A particle in a polyiamond of 23 triangles

·· ·· ▼A ▲B ▼C ▲D ·· ▲E
·· ·· ▲F ▼G ▲H ▼I ▲J ▼K
▼L ▲M ▼N ▲O ▼P ▲Q ▼R ▲S
·· ▼T ·· ▼U ·· ▼V ·· ▼W

These equilateral triangles of side 1 are joined along their common edges. Bound the lowest eigenvalue λ₁ of the continuum −∇² with hard walls. Is the uncorrected Crouzeix–Raviart level a lower bound?

Bounds are rounded outwards (lower ones down, upper ones up), and the tabulated levels μ are rounded down. Gaps and percentages come from the printed numbers.

The area is 23√3/4, so Faber–Krahn gives λ₁ ≥ 1.824. Along the three lattice directions, chord lengths ℓ are at most (4, 4, 3) in G, P, Q and R; (4, 3, 3) in H, I and J; (4, 4, 2) in B, C, M and N. Each chord costs at least π²/ℓ², |∇ψ|² is 2/3 of the three squared derivatives' sum, and no triangle, listed or not, has a smaller Σ1/ℓ² than the first, so λ₁ ≥ (2π²/3)(1/16 + 1/16 + 1/9) ≥ 1.553.

Crouzeix–Raviart functions are linear on each triangle and match only at edge midpoints. Their lowest level μ obeys μu = 16u − 4s, where s sums u over the other edges of an edge's two triangles. By Collatz–Wielandt, the largest s/u for any positive u on the 25 inner edges bounds μ from below:

edge | u | s | s/u ≤
AB | 23 | 28 + 51 = 79 | 3.435
BC | 28 | 23 + 51 + 22 = 96 | 3.429
BG | 51 | 23 + 28 + 48 + 76 = 175 | 3.432
CD | 22 | 28 + 48 = 76 | 3.455
DI | 48 | 22 + 79 + 64 = 165 | 3.438
EK | 11 | 38 | 3.455
FG | 48 | 51 + 39 + 76 = 166 | 3.459
FN | 39 | 48 + 35 + 52 = 135 | 3.462
GH | 76 | 51 + 48 + 79 + 86 = 264 | 3.474
HI | 79 | 48 + 76 + 86 + 64 = 274 | 3.469
HP | 86 | 76 + 79 + 71 + 73 = 299 | 3.477
IJ | 64 | 48 + 79 + 38 + 57 = 222 | 3.469
JK | 38 | 11 + 64 + 57 = 132 | 3.474
JR | 57 | 64 + 38 + 59 + 37 = 198 | 3.474
LM | 15 | 35 + 15 = 50 | 3.334
MN | 35 | 39 + 15 + 15 + 52 = 121 | 3.458
MT | 15 | 15 + 35 = 50 | 3.334
NO | 52 | 39 + 35 + 71 + 36 = 181 | 3.481
OP | 71 | 86 + 52 + 36 + 73 = 247 | 3.479
OU | 36 | 52 + 71 = 123 | 3.417
PQ | 73 | 86 + 71 + 59 + 38 = 254 | 3.480
QR | 59 | 57 + 73 + 38 + 37 = 205 | 3.475
QV | 38 | 73 + 59 = 132 | 3.474
RS | 37 | 57 + 59 + 11 = 127 | 3.433
SW | 11 | 37 | 3.364

So μ ≥ 16 − 4×181/52 = 27/13, from NO. Liu's bound 1/λ₁ ≤ 1/μ + (0.1893h)² allows for what such functions miss on triangles of side h. With h = 1 it gives λ₁ ≥ 1.933. From above, take a continuous piecewise linear ψ with these values on the lattice with h = 1/2, where dots lie on the wall:

         ·   ·   ·   ·   ·       ·
           ·   4   8   7   ·   ·   ·
             ·  12  15  11   ·   1   ·
           ·  11  19  19  13   5   ·
 ·   ·   ·   8  16  20  17  10   ·
   ·   1   4   9  13  13  10   4   ·
     ·   1   ·   5   ·   5   ·   1   ·
       ·   ·   ·   ·   ·   ·   ·   ·
         ·       ·       ·       ·

With Σψ² = 3370 and Σψψ′ = 8295 over neighbouring pairs, λ₁ ≤ 32(10110 − 8295)/(10110 + 8295) ≤ 3.156. On finer meshes, the same two methods give:

h | edges | μ | lower | upper | gap/upper | time
1/2 | 119 | 2.521 | 2.465 | 3.149 | 22% | 9 ms
1/4 | 514 | 2.676 | 2.660 | 2.910 | 8.6% | 10 ms
1/8 | 2132 | 2.7385 | 2.7343 | 2.8295 | 3.4% | 40 ms
1/16 | 8680 | 2.7636 | 2.7625 | 2.8004 | 1.4% | 0.3 s (also bounding λ₂ to λ₅)

Given λ₂ ≥ 6.18 from the last mesh, Lehmann–Goerisch with 2765 quartic functions narrows this to 2.78126 ≤ λ₁ ≤ 2.78142.

At h = 1, μ ≈ 2.137. With λ₁ ≈ 2.7813, and from h = 1 to 1/16, μ/λ₁ − 1 is −23%, −9.4%, −3.8%, −1.5% and −0.64%. So μ isn't seen to exceed λ₁ on these meshes, though only Liu's term guarantees a bound. That term accounts for 18% of the slack at h = 1/2 and 5.9% at 1/16.